Blume–Capel model on the centred square lattice, with J₁, J₃, h and D

The infinite centred square lattice consists of the integer points (x, y), of type A where x + y is even and B where it is odd, with metric R² = x² + y². Each site has a spin S = 0 or ±1, and H = Σ J SᵢSⱼ + Σ D Sᵢ² − Σ h Sᵢ, counting each pair once, with couplings labelled by symmetry class.

class | R² | example | pairs per site
1 | 1 | (0,0) to (1,0), A–B | 2
3 | 4 | (0,0) to (2,0), A–A | 1

Bound the ground-state energy per site, E₀, for (J₁, J₃, h, D) = (−5, 1, 1, −1), (10, 11, 7, 13), (3, 2, 3, 3) and (3, −1, 2, 1).

With spatial averages M = ⟨S⟩, Q = ⟨S²⟩ and C = ⟨SᵢSⱼ⟩, the energy per site is E = 2J₁C₁ + J₃C₃ − (1/2)hM_A − (1/2)hM_B + (1/2)DQ_A + (1/2)DQ_B. An inequality that holds in every state of a small cluster can be averaged over all the cluster's symmetry images. That makes it a linear constraint on these moments in any configuration, periodic or not. Below, a, b, c, … are the values on a cluster's sites, in order, and brackets give the classes of their pairs. Each step adds a constraint that the last optimum violates, and minimizes E again. The steps were picked from a wider search, with the final certificate known.

For (−5, 1, 1, −1), E = −(1/2)M_A − (1/2)M_B − (1/2)Q_A − (1/2)Q_B − 10C₁ + C₃. Term by term, E ≥ −13 at the moments (M_A, M_B, Q_A, Q_B, C₁, C₃) = (1, 1, 1, 1, 1, −1).
On the pair a (0,0), b (2,0) [types AA; in class 3], the integer N = a+b has ⟨N⟩ = 2M_A and ⟨N²⟩ = 2Q_A + 2C₃, so N(N−1) ≥ 0 gives L₁ = −M_A + Q_A + C₃ ≥ 0. It was −1 at the last optimum; now linear programming gives E ≥ −25/2 at (0, 1, 1, 1, 1, −1).
On (0,0), (1,0) [types AB; in class 1], (a−b)(a−b+1) ≥ 0 gives L₂ = M_A − M_B + Q_A + Q_B − 2C₁ ≥ 0. It was −1; now E ≥ −12 at (1, 1, 1, 1, 1, 0).
On the sites of L₁, −a − b + ab ≥ −1 in all 3² states, so L₃ = 1 − 2M_A + C₃ ≥ 0. It was −1, but (0, 0, 1, 1, 1, −1) still reaches −12.
On the straight row a (0,0), b (1,0), c (2,0) [types ABA; ab, bc in class 1; ac in 3], (a−2b+c)(a−2b+c+1) ≥ 0 gives L₄ = M_A − M_B + Q_A + 2Q_B − 4C₁ + C₃ ≥ 0. It was −2; now E ≥ −11 at (1, 1, 1, 1, 1, 1).
The certificate is E + 11 = (1/2)L₃ + (1/2)L₄ + (1 − Q_A) + (3/2)(1 − Q_B) + 8(1 − C₁), in which no term is negative. From above, a search of periodic cells suggests S = +1 everywhere. Per cell SᵢSⱼ sums to 4 over 4 and 2 over 2 pairs, which matches the optimum, so E₀ = −11.
Relative to the ordering energy (a uniformly random configuration’s energy minus this one’s), −2/3 + 11 = 31/3, the gap went 19%, 15%, 9.7%, 9.7%, 0, and dropping one constraint reopens it to 4.8% (L₃) or 9.7% (L₄). For general couplings the multipliers are (2J₃ + h)/6 on L₃, (4J₃ − h)/6 on L₄, (2h − 2J₃)/3 on (1 − M_B), (4J₃ − h − 3D)/6 on (1 − Q_A), (8J₃ − 2h − 3D)/6 on (1 − Q_B) and (2h − 6J₁ − 8J₃)/3 on (1 − C₁). Varying J₃ alone, the proof holds for 1/4 ≤ J₃ ≤ 1.

For (10, 11, 7, 13), E = −(7/2)M_A − (7/2)M_B + (13/2)Q_A + (13/2)Q_B + 20C₁ + 11C₃. With L₁ to L₄, E ≥ −31 at (−1, 1, 0, 0, −1, −1).
On (1,0) [type B], (a)(a−1) ≥ 0 gives L₅ = −M_B + Q_B ≥ 0. It was −1; now E ≥ −55/2 at (−1, 0, 0, 0, −1, −1).
On the sites of L₂, (a+b)(a+b−1) ≥ 0 gives L₆ = −M_A − M_B + Q_A + Q_B + 2C₁ ≥ 0. It was −1; now E ≥ −24 at (−1, −1, 0, 0, −1, −1).
On the sites of L₂, (a+b)(a+b+1) ≥ 0 gives L₇ = M_A + M_B + Q_A + Q_B + 2C₁ ≥ 0. It was −4; now E ≥ −18 at (0, 0, 1, 1, −1, −1).
On the sites of L₄, (a+b+c)(a+b+c−1) ≥ 0 gives L₈ = −2M_A − M_B + 2Q_A + Q_B + 4C₁ + 2C₃ ≥ 0. It was −3; now E ≥ −19/2 at (−1, 1/2, 1, 1/2, −1/2, −1).
On the sites of L₁, a + b + ab ≥ −1 in all 3² states, so L₉ = 1 + 2M_A + C₃ ≥ 0. It was −2; now E ≥ −45/8 at (−1/4, 0, 1, 0, −3/8, −1/2).
On the sites of L₂, b² + ab ≥ 0 in all 3² states, so L₁₀ = Q_B + C₁ ≥ 0. It was −3/8; now E ≥ −21/4 at (0, −3/4, 1, 1/4, −1/4, −1).
On the sites of L₄, (a+2b+c)(a+2b+c+1) ≥ 0 gives L₁₁ = M_A + M_B + Q_A + 2Q_B + 4C₁ + C₃ ≥ 0. It was −5/4; now E ≥ −9/2 at (0, 0, 1, 0, 0, −1).
The certificate is E + 9/2 = (41/10)L₈ + (41/20)L₉ + (6/5)L₁₀ + (3/5)L₁₁ + (23/10)(1 − Q_A) + (3/20)(1 + C₃). Take S = −1 where x − y ≡ 0 mod 4; S = +1 for 2; otherwise S = 0 (4-site cell). Per cell SᵢSⱼ sums to 0 over 8 and −4 over 4 pairs, which matches the optimum, so E₀ = −9/2.
Relative to the ordering energy, 26/3 + 9/2 = 79/6, the gap went 201%, 175%, 148%, 103%, 38%, 8.5%, 5.7%, 0, and dropping one constraint reopens it to 70% (L₈), 27% (L₉) or 5.7% (L₁₁). Dropping just L₁₀ costs nothing. The simpler choice of S = 0 on type A and S = +1 on type B has moments (0, 1, 0, 1, 0, 0), so the certificate's nonzero terms are L₉ = 1, L₁₀ = 1, L₁₁ = 3, 1 − Q_A = 1 and 1 + C₃ = 1, and it lies (41/20)·1 + (6/5)·1 + (3/5)·3 + (23/10)·1 + (3/20)·1 = 15/2 above the lower bound.

For (3, 2, 3, 3), E = −(3/2)M_A − (3/2)M_B + (3/2)Q_A + (3/2)Q_B + 6C₁ + 2C₃. With L₁ to L₁₁, E ≥ −31/13 at (−7/13, 11/13, 1, 1, −11/13, 1/13).
On the sites of L₄, (a+2b+c)(a+2b+c−1) ≥ 0 gives L₁₂ = −M_A − M_B + Q_A + 2Q_B + 4C₁ + C₃ ≥ 0. It was −8/13; now E ≥ −5/3 at (−1/3, 1, 1, 1, −1/2, −1/3).
On the sites of L₄, ab + ac + bc ≥ −1 in all 3³ states, so L₁₃ = 1 + 2C₁ + C₃ ≥ 0. It was −1/3; now E ≥ −3/2 at (0, 1, 1, 1, −1/2, 0).
The certificate is E + 3/2 = (1/4)L₅ + L₆ + (1/4)L₈ + (3/2)L₁₃. Take S = −1 where x − y ≡ 0 mod 4; S = 0 for 2; otherwise S = +1 (4-site cell). Per cell SᵢSⱼ sums to −4 over 8 and 0 over 4 pairs, and the moments are (−1/2, 1, 1/2, 1, −1/2, 0), so E₀ = −3/2.
Relative to the ordering energy, 2 + 3/2 = 7/2, the gap went 25%, 4.8%, 0, and dropping one constraint reopens it to 7.1% (L₈) or 4.8% (L₁₃). Dropping just L₅ or L₆ costs nothing. The simpler choice of S = +1 on type A and S = −1 on type B has moments (1, −1, 1, 1, −1, 1), so the certificate's nonzero term is L₅ = 2, and it lies (1/4)·2 = 1/2 above the lower bound.

For (3, −1, 2, 1), E = −M_A − M_B + (1/2)Q_A + (1/2)Q_B + 6C₁ − C₃. With L₁ to L₁₃, E ≥ −6 at (1, −1, 1, 1, −1, 1).
The certificate is E + 6 = L₆ + (1/2)(1 − Q_A) + (1/2)(1 − Q_B) + 4(1 + C₁) + (1 − C₃). Take S = +1 on type A and S = −1 on type B. Per cell SᵢSⱼ sums to −4 over 4 and 2 over 2 pairs, which matches the optimum, so E₀ = −6.
For general couplings the multipliers are h/2 on L₆, 0 on (1 − M_A), (h − D)/2 on (1 − Q_A), (h − D)/2 on (1 − Q_B), 2J₁ − h on (1 + C₁) and −J₃ on (1 − C₃). Varying J₃ alone, the proof holds for J₃ ≤ 0.

The searches whose results were kept took 0.3 s.